Effective mass along ∇x from the ground state's density, in a hexagonal lattice with plane group p6

In the infinite continuum, H = −∇² + (∇²√ρ)/√ρ has ground state √ρ, where

ρ = 1 + 0.2 C₁ + 0.3 C₂
C₁ = cos(3x − y) + cos(2x − 3y) + cos(x + 2y)
C₂ = cos(3x − 2y) + cos(2x + y) + cos(x − 3y)

The coordinates are the phases of the reciprocal basis vectors, in which ∇² = ∂x² + ∂x∂y + ∂y². For small k along ∇x the lowest band is φ|k|². Bound φ = m/m*, which is also a mean-field condensate's superfluid fraction at this density.

Bounds are rounded outwards (lower ones down, upper ones up). Percentages come from the printed numbers.

For periodic u, the state √ρ exp(iκ(x + u)) has energy κ²J, where J = ⟨ρ|∇(x + u)|²⟩ is a mean over the cell. The best u is exact to order κ², so φ = min J. Subdivision and a term-by-term estimate prove 0.24 ≤ ρ ≤ 2.5, so φ ≥ 0.24. By Cauchy–Schwarz, any conserved current also gives a lower bound. A uniform one gives φ ≥ 1/⟨1/ρ⟩ ≥ 0.81. At fixed x, ρ averages to 1, so no u(x) improves on φ ≤ 1.

Any u has a residual r = ∇·ρ∇(x + u), and correcting it would lower J by exactly ⟨r (−∇·ρ∇)⁻¹ r⟩. Replacing ρ there by its extremes puts the minimum between J − R/0.24 and J − R/2.5, where R = ⟨r (−∇²)⁻¹ r⟩. These 32 waves are needed, with −∇²f = tf:

wave | t | mean square
f₁ = sin(3x − y) | 7 | 1/2
f₂ = sin(3x − 2y) | 7 | 1/2
f₃ = sin(2x + y) | 7 | 1/2
f₄ = sin(2x − 3y) | 7 | 1/2
f₅ = sin(x + 2y) | 7 | 1/2
f₆ = sin(x − 3y) | 7 | 1/2
f₇ = sin(x − y) | 1 | 1/2
f₈ = sin y | 1 | 1/2
f₉ = sin(2x − y) | 3 | 1/2
f₁₀ = sin(x + y) | 3 | 1/2
f₁₁ = sin(x − 2y) | 3 | 1/2
f₁₂ = sin(4x − 2y) | 12 | 1/2
f₁₃ = sin(2x + 2y) | 12 | 1/2
f₁₄ = sin(2x − 4y) | 12 | 1/2
f₁₅ = sin 4x | 16 | 1/2
f₁₆ = sin(4x − 4y) | 16 | 1/2
f₁₇ = sin 4y | 16 | 1/2
f₁₈ = sin(5x − y) | 21 | 1/2
f₁₉ = sin(5x − 4y) | 21 | 1/2
f₂₀ = sin(4x + y) | 21 | 1/2
f₂₁ = sin(4x − 5y) | 21 | 1/2
f₂₂ = sin(x + 4y) | 21 | 1/2
f₂₃ = sin(x − 5y) | 21 | 1/2
f₂₄ = sin 5x | 25 | 1/2
f₂₅ = sin(5x − 5y) | 25 | 1/2
f₂₆ = sin 5y | 25 | 1/2
f₂₇ = sin(6x − 3y) | 27 | 1/2
f₂₈ = sin(3x + 3y) | 27 | 1/2
f₂₉ = sin(6x − 2y) | 28 | 1/2
f₃₀ = sin(6x − 4y) | 28 | 1/2
f₃₁ = sin(4x + 2y) | 28 | 1/2
f₃₂ = sin(2x + 4y) | 28 | 1/2

∇x·∇C₁ = −2.5 f₁ − 0.5 f₄ − 2 f₅ and ∇x·∇C₂ = −2 f₂ − 2.5 f₃ + 0.5 f₆. So u = 0 has r = −0.5 f₁ − 0.6 f₂ − 0.75 f₃ − 0.1 f₄ − 0.4 f₅ + 0.15 f₆ and R = 0.5²×(1/2)/7 + 0.6²×(1/2)/7 + 0.75²×(1/2)/7 + 0.1²×(1/2)/7 + 0.4²×(1/2)/7 + 0.15²×(1/2)/7 ≈ 0.09750, giving 0.59 ≤ φ ≤ 0.97, which gains nothing from below. Next vary u in f₁, f₂, f₃ and f₅.

−∇·(C₁∇f₁) = (7/4) f₄ + (7/4) f₅ + (21/4) f₁₉ + (21/4) f₂₀ + 7 f₂₉
−∇·(C₂∇f₁) = (1/4) f₈ + (3/4) f₁₁ + 3 f₁₃ + 4 f₁₆ + (25/4) f₂₄ + (27/4) f₂₇
−∇·(C₁∇f₂) = −(1/4) f₈ + (3/4) f₁₀ + 3 f₁₄ + 4 f₁₅ + (25/4) f₂₅ + (27/4) f₂₇
−∇·(C₂∇f₂) = (7/4) f₃ + (7/4) f₆ + (21/4) f₁₈ + (21/4) f₂₁ + 7 f₃₀
−∇·(C₁∇f₃) = (1/4) f₇ − (3/4) f₁₁ + 3 f₁₂ + 4 f₁₇ + (25/4) f₂₄ + (27/4) f₂₈
−∇·(C₂∇f₃) = (7/4) f₂ − (7/4) f₆ + (21/4) f₁₈ + (21/4) f₂₂ + 7 f₃₁
−∇·(C₁∇f₅) = (7/4) f₁ − (7/4) f₄ + (21/4) f₂₀ − (21/4) f₂₃ + 7 f₃₂
−∇·(C₂∇f₅) = −(1/4) f₇ + (3/4) f₉ − 3 f₁₄ + 4 f₁₅ + (25/4) f₂₆ + (27/4) f₂₈

With coefficients c₁, c₂, c₃ and c₅, J = 1 + 0.5 c₁ + 0.6 c₂ + 0.75 c₃ + 0.4 c₅ + 3.5 c₁² + 0.35 c₁c₅ + 3.5 c₂² + 0.525 c₂c₃ + 3.5 c₃² + 3.5 c₅². Near its minimum, u = −0.07 f₁ − 0.08 f₂ − 0.1 f₃ − 0.05 f₅ has J ≈ 0.9107 and
r = 0.0075 f₁ + 0.0125 f₂ − 0.008 f₃ − 0.093 f₄ − 0.0255 f₅ + 0.1395 f₆ + 0.00125 f₇ + 0.00125 f₈ + 0.01125 f₉ + 0.012 f₁₀ + 0.00075 f₁₁ + 0.06 f₁₂ + 0.063 f₁₃ + 0.003 f₁₄ + 0.124 f₁₅ + 0.084 f₁₆ + 0.08 f₁₇ + 0.2835 f₁₈ + 0.0735 f₁₉ + 0.126 f₂₀ + 0.126 f₂₁ + 0.1575 f₂₂ − 0.0525 f₂₃ + 0.25625 f₂₄ + 0.1 f₂₅ + 0.09375 f₂₆ + 0.24975 f₂₇ + 0.23625 f₂₈ + 0.098 f₂₉ + 0.168 f₃₀ + 0.21 f₃₁ + 0.07 f₃₂.
Then R ≈ 0.0122 (its largest parts being 16% from f₁₈, 11% from f₆ and 11% from f₂₄), so 0.859 ≤ φ ≤ 0.906. The best u has the symmetry of ∇x·∇ρ, and all such waves up to a cutoff give:

symmetrized waves in u | J ≤ | φ ≥ | φ ≤ | width/(1 − φ) | time
15 with t ≤ 7 | 0.909 | 0.865 | 0.905 | 39% | 1 ms
36 with t ≤ 19 | 0.908 | 0.870 | 0.904 | 33% | 1 ms
81 with t ≤ 43 | 0.8987 | 0.8946 | 0.8983 | 3.6% | 2 ms
180 with t ≤ 97 | 0.89752 | 0.89737 | 0.89751 | 0.14% | 3 ms
384 with t ≤ 211 | 0.8974767 | 0.8974729 | 0.8974763 | 0.0033% | 9 ms

So 1.1142355 ≤ m*/m ≤ 1.1142398. Second order in ρ − 1 gives 1 − 0.09750, which is provably too high, by about 4.9% of 1 − φ.

Changing the modulation gives:

ρ | second order | certified φ
1 + 0.1 C₁ + 0.15 C₂ | 0.976 | [0.975, 0.976]
1 − 0.1 C₁ − 0.15 C₂ | 0.976 | [0.973, 0.974]
1 + 0.3 C₂ | 0.933 | [0.933, 0.934]
1 + 0.2 C₁ | 0.970 | [0.970, 0.971]